Three lower bounds compared for a linear rotor in an axial field

(a) A linear rotor has H = L² + V with V = 6 cos θ + 2 cos²θ, in units of its rotational constant. E₀ is its lowest energy with L_z = 2. Bound E₀ by a solvable potential, by a factorization and by Temple's inequality.
(b) As in (a), with V = 6 cos θ + 10 cos²θ.

Bounds are rounded outwards (lower ones down, upper ones up), and energy variances are rounded up. Gaps, percentages and ratios of misses come from the rounded numbers as printed.

(a) Writing ψ = f(θ) sin²θ e^(2iϕ) turns H into −∇² + V on f, where ∇²f = f″ + 5f′ cot θ, with weight sin⁵θ, and V gains the constant 6. With c = cos θ ∈ [−1, 1] and the constant 6 included, V = 2c² + 6c + 6.

Without V, level n is n(n + 5). Since
  V − 2 = 2c² + 6c + 4 = (c + 1)(2c + 4) ≥ 0
min–max gives E₀ ≥ 2.

For real W(θ), integrating ‖f′ + Wf‖² by parts gives H = A†A + U, with A = d/dθ + W and U = V + div W − W², where div W = W′ + 5W cot θ. As A†A ≥ 0, E₀ ≥ inf U, and a number lies under U if the difference can be written with no negative term. With W = a sin θ, U = (a² + 2)c² + (6a + 6)c + 6 − a², and inf U is largest near a = −0.785. For W = −(3/4) sin θ,
  div W = −9c/2 and W² = 9/16 − 9c²/16
  U = 41c²/16 + 3c/2 + 87/16
  U − 26/5 = 41c²/16 + 3c/2 + 19/80 = (41/16)(c + 12/41)² + 59/3280 ≥ 0
so E₀ ≥ 26/5 = 5.2.

Let E₁ be the next level in this sector. Without V, level n is n(n + 5). Since
  V − 2 = 2c² + 6c + 4 = (c + 1)(2c + 4) ≥ 0
min–max gives E₁ ≥ 6 + 2 = 8. If E₁ ≥ ρ, then (H − E₀)(H − ρ) ≥ 0, so a state of mean energy η < ρ and variance σ² gives Temple's bounds η − σ²/(ρ − η) ≤ E₀ ≤ η.

For f = 1 − 3c/4, (H − 6)f = −3c³/2 − 5c²/2 + 3c/2. Averaging over the normalized measure, ⟨cⁿ⁺²⟩/⟨cⁿ⟩ = (n + 1)/(n + 7) and odd moments vanish, so ⟨c²⟩ = 1/7, ⟨c⁴⟩ = 1/21 and ⟨c⁶⟩ = 5/231. Then
  ‖f‖² = ⟨9c²/16 − 3c/2 + 1⟩ = 9/112 + 1 = 121/112
  (f, (H − 6)f) = ⟨9c⁴/8 + 3c³/8 − 29c²/8 + 3c/2⟩ = 3/56 − 29/56 = −13/28
  ‖(H − 6)f‖² = ⟨9c⁶/4 + 15c⁵/2 + 7c⁴/4 − 15c³/2 + 9c²/4⟩ = 15/308 + 1/12 + 9/28 = 419/924
so η = 6 + (−13/28)/(121/112) = 674/121 and σ² = (419/924)/(121/112) − (52/121)² < 0.236. Thus E₀ ≥ 674/121 − 0.236/(8 − 674/121) > 5.473.

So 5.473 ≤ E₀ ≤ 5.571, a gap of 1.0% of the height above the bottom of the well (9.55). Numerically (uncertified) E₀ ≈ 5.5457. On the same scale the lower bounds 2.000, 5.200 and 5.473 miss it by 37%, 3.6% and 0.76%, and the upper by 0.26%. Here Temple's inequality comes 0.3457/0.0727 ≈ 4.8 times closer than the factorization.

(b) With c = cos θ ∈ [−1, 1] and the constant 6 included, V = 10c² + 6c + 6.

Without V, level n is n(n + 5). Since
  V − 51/10 = 10c² + 6c + 9/10 = 10(c + 3/10)² ≥ 0
min–max gives E₀ ≥ 51/10.

With W = (bc + a) sin θ, U = b²c⁴ + 2abc³ + (a² − b² + 7b + 10)c² + (−2ab + 6a + 6)c − a² − b + 6, and inf U is largest near a = −0.716 and b = −1.23. For W = (−123c/100 − 18/25) sin θ,
  div W = −861c²/100 − 108c/25 + 123/100 and W² = −15129c⁴/10000 − 1107c³/625 + 1989c²/2000 + 1107c/625 + 324/625
  U = 15129c⁴/10000 + 1107c³/625 + 791c²/2000 − 57c/625 + 16779/2500
  U − 67/10 = (c + 2/3)²[(15129/10000)(c − 10/123)² + 519/40000] + (9/320)(c − 2/9)² ≥ 0
so E₀ ≥ 67/10 = 6.7.

Without V, level n is n(n + 5). Since
  V − 51/10 = 10c² + 6c + 9/10 = 10(c + 3/10)² ≥ 0
min–max gives E₁ ≥ 6 + 51/10 = 111/10.

For f = 1 − c/2 − c²/2, (H − 7)f = −5c⁴ − 8c³ + c²/2 + 7c/2. Averaging over the normalized measure, ⟨cⁿ⁺²⟩/⟨cⁿ⟩ = (n + 1)/(n + 7) and odd moments vanish, so ⟨c²⟩ = 1/7, ⟨c⁴⟩ = 1/21, ⟨c⁶⟩ = 5/231 and ⟨c⁸⟩ = 5/429. Then
  ‖f‖² = ⟨c⁴/4 + c³/2 − 3c²/4 − c + 1⟩ = 1/84 − 3/28 + 1 = 19/21
  (f, (H − 7)f) = ⟨5c⁶/2 + 13c⁵/2 − 5c⁴/4 − 10c³ − 5c²/4 + 7c/2⟩ = 25/462 − 5/84 − 5/28 = −85/462
  ‖(H − 7)f‖² = ⟨25c⁸ + 80c⁷ + 59c⁶ − 43c⁵ − 223c⁴/4 + 7c³/2 + 49c²/4⟩ = 125/429 + 295/231 − 223/84 + 7/4 = 1993/3003
so η = 7 + (−85/462)/(19/21) = 2841/418 and σ² = (1993/3003)/(19/21) − (85/418)² < 0.693. Thus E₀ ≥ 2841/418 − 0.693/(111/10 − 2841/418) > 6.635.

So 6.700 ≤ E₀ ≤ 6.797, a gap of 1.3% of the height above the bottom of the well (7.66). Numerically (uncertified) E₀ ≈ 6.7571. On the same scale the lower bounds 5.100, 6.700 and 6.635 miss it by 22%, 0.75% and 1.6%, and the upper by 0.52%. Here the factorization comes 0.1221/0.0571 ≈ 2.1 times closer than Temple's inequality.